Two-electron density-matrix bounds for triplet PdS, (16e, 10o)

The bond length is set to 2.14 Å. H is the Coulomb Hamiltonian of 16 electrons in the 10 natural orbitals of a ³A₂ CASSCF/def2-SVP (core potential on Pd) solution, with 9 inner orbitals (5 a₁, 2 b₁, 2 b₂) kept full. This finite model is defined by its integrals in double precision, and its lower bounds say nothing about the continuum.

Orbitals (C2v labels; main atomic weights):
1 (a₁): S 3sσ
2 (a₁), 3 (a₂): Pd 4dδ
4 (a₁): σ*; Pd 4d 69%, S 3p 14%
5 (a₁): σ; S 3p 71%, Pd 4d 23%
6 (b₁), 7 (b₂): π; Pd 4d 63%, S 3p 37%
8 (b₁), 9 (b₂): π*; S 3p 62%, Pd 4d 37%
10 (a₁): σ*; Pd 5s 55%, S 3p 11%, non-valence 29%

The determinant Φ with occupations |2222222110⟩ and unpaired spins up lies at −524.3597 hartree. E is H's lowest triplet eigenvalue, in millihartree (mEh) from there, and −E will be called the correlation energy. How closely does each positivity condition bound E, and what does it forbid?

Energy bounds are rounded outwards (lower ones down, upper ones up). The gaps and percentages that follow come from the printed numbers, and are rounded down where marked ≥.

⟨H⟩ is linear in the one- and two-electron density matrices (the moments), so its minimum under conditions that every state obeys is a lower bound, here certified in interval arithmetic. The minimizing moments are called the optimum. With annihilators a, occupations n = a†a and their total N, ⟨B†B⟩ ≥ 0 for any linear combination B of monomials aa (D), a†a† (Q) or a†a (G). For aaa (T1) or a†aa (T2), the three-electron terms cancel in ⟨B†B + BB†⟩ ≥ 0. T2′ is ⟨B†B + CC†⟩ ≥ 0, where C is of type a†aa and B adds single annihilators to it. The moments are averaged over the triplet (Ψ's below, too), and obey the sum rules ⟨S²⟩ = 2 and ⟨X(N − 16)⟩ = 0 for X = 1 or a†a. So the 16 electrons form 35 singlet and 85 triplet pairs, and the 4 holes 2 and 4. The 755 distinct moments fill blocks of these sizes.
operators | A₁ | A₂ | B₁ | B₂
D, Q, spin 0 | 22 | 9 | 12 | 12
D, Q, spin 1 | 12 | 9 | 12 | 12
G, spin 0 | 34 | 18 | 24 | 24
G, spin 1 | 34 | 18 | 24 | 24
T1, spin 1/2 | 93 | 73 | 82 | 82
T1, spin 3/2 | 24 | 32 | 32 | 32
T2, spin 1/2 | 284 | 220 | 248 | 248
T2, spin 3/2 | 117 | 105 | 114 | 114

H couples Φ by V = 120 mEh to a function with occupations |2222211220⟩ that lies Δ = 265 above it, so those two alone reach about Δ/2 − √(V² + Δ²/4) = −46. Full CI (252 ³A₂ functions) gives a state Ψ with the leading weights |2222222110⟩ 0.883, |2222211220⟩ 0.083, |2222112211⟩ 0.0099, |2222121121⟩ 0.0099, |2220222112⟩ 0.0030, |2222022112⟩ 0.0025 and occupations 1.999, 1.999, 1.999, 1.990, 1.970, 1.903, 1.903, 1.098, 1.098, 0.043. Ψ proves E ≤ −69.575 and is numerically exact, so a lower bound's gap to that is its own slack. Among cheaper upper bounds, CISD (79 functions) gives −65.5 and CISDT (197 functions) gives −67.86, with excitations counted by orbital occupations.

In the ladder, Pauli caps each spin orbital at one electron. An eigenvalue is the least value of a condition's mean square over B with coefficients of norm 1, and the last column has those below −10⁻⁵ of the next two conditions, at each optimum.
conditions | E ≥ | gap | gap over −E | seconds | eigenvalues
D | −19645 | 19575.425 | 28136% | 0.5 | Q −7.0, G −56
D+Pauli | −15723 | 15653.425 | 22499% | 0.2 | Q −1.0, G −13
DQ | −281 | 211.425 | 304% | 0.3 | G −0.58, T1 −0.16
DG | −177.5 | 107.925 | 155% | 0.4 | Q −0.38, T1 −0.36
DQG | −76.10 | 6.525 | 9.4% | 0.7 | T1 −0.0053, T2 −0.010
DQG+T1 | −75.48 | 5.905 | 8.5% | 1.8 | T2 −0.0080, T2′ −0.0085
DQG+T2 | −71.89 | 2.315 | 3.3% | 12 | T2′ −0.0033
DQG+T1+T2 | −71.89 | 2.315 | 3.3% | 13 | T2′ −0.0033
DQG+T1+T2′ | −70.649 | 1.074 | 1.5% | 15 | –

D alone lets orbital 1 [S 3sσ] hold 7.47 electrons, and Pauli closes 20% of the D gap.

The D+Pauli optimum violates Q, for example on orbitals 2, 3 [Pd 4dδ]. For B = a†₂↑a†₃↑, B†B = (1−n₂↑)(1−n₃↑) = 1 − n₂↑ − n₃↑ + n₂↑n₃↑ has the rounded mean 0.000 in Ψ, but −1.000 in that optimum. In all, Q closes 99% of the D+Pauli gap. Imposing this inequality alone gives E ≥ −15633, or 0.6% of the gain from Q. All of Q on these 2 orbitals gives E ≥ −15633, or 0.6% of that gain.

The DQ optimum violates G, for example on orbital 10 [σ*]. For B = a†₁₀↑a₁₀↓, B†B = (1−n₁₀↑)n₁₀↓ = n₁₀↓ − n₁₀↑n₁₀↓ has the mean 0.012 in Ψ, but −0.524 in that optimum. In all, G closes 97% of the DQ gap. Imposing this inequality alone gives E ≥ −274, or 3.4% of the gain from G.

The DG optimum violates Q, for example on orbitals 6 [π] and 8 [π*]. Take B₁ = a†₆↑a†₆↓ and B₂ = a†₈↑a†₈↓.
rounded mean of | Ψ | DG
B₁†B₁ = (1−n₆↑)(1−n₆↓) = 1 − n₆↑ − n₆↓ + n₆↑n₆↓ | 0.000 | 0.030
B₂†B₂ = (1−n₈↑)(1−n₈↓) = 1 − n₈↑ − n₈↓ + n₈↑n₈↓ | 0.000 | −0.002
B₁†B₂ = a₆↓a₆↑a†₈↑a†₈↓ = a†₈↑a†₈↓a₆↓a₆↑ | 0.000 | −0.147
The last column's −0.002 for B₂ is already impossible, and the cross term makes it worse. For B = B₁ + B₂, ⟨B†B⟩ = 0.030 − 0.002 − 2×0.147 = −0.266, against 0.000 in Ψ. In all, Q closes 94% of the DG gap. Imposing this 2×2 block alone gives E ≥ −173.7, or 3.7% of the gain from Q. All of Q on these 2 orbitals gives E ≥ −168.2, or 9.2% of that gain.

The DQG optimum violates T1, for example on orbitals 4 [σ*], 5 [σ] and 10 [σ*]. For B = a₁₀↑a₅↑a₄↑ (braces are anticommutators), {B†, B} = n₄↑n₅↑n₁₀↑ + (1−n₄↑)(1−n₅↑)(1−n₁₀↑) = 1 − n₄↑ − n₅↑ − n₁₀↑ + n₄↑n₅↑ + n₄↑n₁₀↑ + n₅↑n₁₀↑ has the mean 0.002 in Ψ, but −0.003 in that optimum. In all, T1 closes 9.5% of the DQG gap. Imposing this inequality alone gives E ≥ −76.01, or 15% of the gain from T1. All of T1 on these 3 orbitals gives E ≥ −75.71, or 63% of that gain.

The DQG optimum violates T2, for example on orbitals 5 [σ] and 10 [σ*]. For B = a†₁₀↓a₁₀↑a₅↑, {B†, B} = n₅↑n₁₀↑(1−n₁₀↓) + (1−n₅↑)(1−n₁₀↑)n₁₀↓ = n₁₀↓ + n₅↑n₁₀↑ − n₅↑n₁₀↓ − n₁₀↑n₁₀↓ has the mean 0.002 in Ψ, but −0.002 in that optimum. In all, T2 closes 65% of the DQG gap. Imposing this inequality alone gives E ≥ −75.91, or 4.5% of the gain from T2. All of T2 on these 2 orbitals gives E ≥ −75.88, or 5.2% of that gain.

T2 closes 61% of the DQG+T1 gap. Its eigenvalue −0.0080 at that optimum belongs to B = 0.42 a†₈↓a₁₀↑a₆↓ − 0.42 a†₉↓a₁₀↑a₇↓ + 0.38 a†₈↑a₁₀↑a₆↑ − 0.38 a†₉↑a₁₀↑a₇↑ − 0.21 n₅↑a₁₀↑ + …

T2′ closes 54% of the DQG+T1+T2 gap. Its eigenvalue −0.0033 at that optimum belongs to B = 0.89 a₁₀↑ + 0.10 a†₈↓a₆↓a₅↑ − 0.10 a†₉↓a₇↓a₅↑ + 0.10 a†₁₀↓a₁₀↑a₄↓ + 0.10 a†₆↓a₈↓a₅↑ + …

The optima's moments, here and above, are uncertified. In this selection, n with no arrow counts both spins, and S is an orbital's spin.
rounded mean of | Ψ | DQG+T1+T2′ | DQG+T1 | DQG | DQ
n₁ | 1.999 | 1.999 | 1.998 | 1.998 | 1.988
n₂, n₃ | 1.999 | 1.998 | 1.996 | 1.997 | 1.788
n₄ | 1.990 | 1.978 | 1.960 | 1.933 | 1.847
n₅ | 1.970 | 1.966 | 1.959 | 1.955 | 1.718
n₆, n₇ | 1.903 | 1.901 | 1.897 | 1.898 | 1.806
n₈, n₉ | 1.098 | 1.106 | 1.121 | 1.134 | 1.436
n₁₀ | 0.043 | 0.046 | 0.056 | 0.057 | 0.385
a†₁₀↑a†₁₀↓a₅↓a₅↑ | −0.057 | −0.059 | −0.072 | −0.077 | −0.355
a†₁₀↑a†₁₀↓a₄↓a₄↑ | −0.053 | −0.057 | −0.081 | −0.097 | −0.174
a†₁₀↑a†₁₀↓a₁↓a₁↑ | −0.013 | −0.014 | −0.018 | −0.018 | −0.021
S₈·S₉ | 0.223 | 0.217 | 0.209 | 0.202 | 0.000
S₆·S₇ | 0.021 | 0.021 | 0.023 | 0.023 | 0.000

So −70.649 ≤ E ≤ −69.575. CISD provably holds at least 65.5/76.10 ≥ 86.0% of the correlation energy by DQG, and 65.5/70.649 ≥ 92.7% by DQG+T1+T2′.